7 to 29 fermions held together by a Gaussian well

N identical fermions move in the three-dimensional continuum at zero total momentum, with H = Σpᵢ²/2m + Σv(rᵢⱼ) over all pairs and v(r) = −8 exp(−r²). Units are ħ = m = 1. They have two spin states. Bound the bottom E of the spectrum when these hold 5 + 2, 9 + 1 or 20 + 9 particles.

Bounds are rounded outwards (lower ones down, upper ones up), with each boson energy in the summary rounded up. Gaps come from the printed numbers.

Pairs. At zero total momentum H is the sum over pairs of ap² + v with a = 2/N (Hall–Post), so an even pair is above that operator's lowest even level, and an odd pair above its lowest odd one (0 if there is none). Even pairs outnumber odd ones by at most Σ(column − row) over the Young diagram whose columns are the spin populations.
Stars. H is also half the sum, over each choice of a central particle, of the others moving independently around it in ap² + v with a = 1/(N − 1) (Lévy-Leblond). They must fill its levels by Pauli's rule. Let Fₙ be the sum of the lowest n states; labels such as 1p count the levels within a partial wave. A spin state with n particles then contributes [(N − n)Fₙ + nFₙ₋₁]/2.
Upper bounds come from determinants of oscillator orbitals, the lowest being exp(−r²/2s), filled in the order x, y, z, xx, xy, xz, yy, …. With Q quanta, their internal kinetic energy is (Q + (3/2)(N − 1))/2s, and their potential energy is a sum of Talmi integrals Iₖ, the means of v in the densities r²ᵏ exp(−r²/2s). As v is concave in r², any tangent α + λr² lies above it, and that solvable problem bounds E from the same side (envelope theory).

N = 5 + 2. At a = 2/7 the even and odd levels are at least −4.025 and −1.813. The diagram gives −9, so at least 15 of the 21 pairs are odd, and E ≥ 6 × (−4.025) + 15 × (−1.813) ≥ −51.35. At a = 1/6 the lowest states are at or above −4.859 (1s), −3.006 (1p ×3) and −1.642 (2s), so E ≥ F₅ + 2.5 F₄ + 2.5 F₂ + F₁ = 1 × (−15.519) + 2.5 × (−13.877) + 2.5 × (−7.865) + 1 × (−4.859) ≥ −74.74. The determinant has Q = 6 and ⟨H⟩ = 7.5/s + (81/16)I₀ + (231/16)I₁ − (33/16)I₂ + (57/16)I₃. At s = 0.156, I₀, I₁, … ≈ −5.3234, −4.0575, −3.0926, −2.3572, so ⟨H⟩ ≈ 48.08 − 87.55 and E ≤ −39.47. The tangent at r = 0.811 has α ≈ −6.870 and λ ≈ 4.144, so E ≤ 21α + 15√(14λ) ≤ −30.01.

N = 9 + 1. At a = 1/5 the even and odd levels are at least −4.595 and −2.618. The diagram gives −35, so at least 40 of the 45 pairs are odd, and E ≥ 5 × (−4.595) + 40 × (−2.618) ≥ −127.7. At a = 1/9 the lowest states are at or above −5.386 (1s), −3.798 (1p ×3), −2.525 (2s) and −2.349 (1d ×5), so E ≥ 0.5 F₉ + 4.5 F₈ + 4.5 F₁ = 0.5 × (−28.701) + 4.5 × (−26.352) + 4.5 × (−5.386) ≥ −157.2. The determinant has Q = 13 and ⟨H⟩ = 13.25/s + 4I₀ + (145/4)I₁ − (29/2)I₂ + (77/4)I₃. At s = 0.128, I₀, I₁, … ≈ −5.683, −4.525, −3.603, −2.868, so ⟨H⟩ ≈ 103.5 − 189.7 and E ≤ −86.2. The tangent at r = 0.801 has α ≈ −6.914 and λ ≈ 4.212, so E ≤ 45α + 26.5√(20λ) ≤ −67.9.

N = 20 + 9. At a = 2/29 the even and odd levels are at least −5.904 and −4.600. The diagram gives −217, so on average at least 311.5 of the 406 pairs are odd, and E ≥ 94.5 × (−5.904) + 311.5 × (−4.600) ≥ −1991. At a = 1/28 the lowest states are at or above −6.465 (1s), −5.488 (1p ×3), −4.607 (2s), −4.552 (1d ×5), −3.750 (2p ×3) and −3.657 (1f ×7), so E ≥ 4.5 F₂₀ + 10 F₁₉ + 10 F₉ + 4.5 F₈ = 4.5 × (−87.145) + 10 × (−83.488) + 10 × (−45.744) + 4.5 × (−41.192) ≥ −1870. The determinant has Q = 58 and ⟨H⟩ = 50/s + (725/16)I₀ + (1899/8)I₁ − (2647/16)I₂ + (5607/16)I₃ − (1533/8)I₄ + (2079/16)I₅. At s = 0.0632, I₀, I₁, … ≈ −6.69192, −5.94098, −5.27431, −4.68245, −4.15700, −3.69052, so ⟨H⟩ ≈ 791.1 − 2164.8 and E ≤ −1373. The tangent at r = 0.638 has α ≈ −7.492 and λ ≈ 5.325, so E ≤ 406α + 100√(58λ) ≤ −1284.

Summary. The first bound puts every pair in the even level. The gap is between the best lower bound and the upper one, relative to the size of the lower bound.
N | no Pauli rule | parity | stars | upper bound | gap
5 + 2 | −84.53 | −51.35 | −74.74 | −39.47 | 23% (parity)
9 + 1 | −206.8 | −127.7 | −157.2 | −86.2 | 32% (parity)
20 + 9 | −2398 | −1991 | −1870 | −1373 | 27% (stars)
Subtracting the energy of a Gaussian state of as many bosons proves that antisymmetry costs at least −51.35 + 84.21 = 32.86 for N = 7, −127.7 + 206.3 = 78.6 for N = 10 and −1870 + 2396 = 526 for N = 29.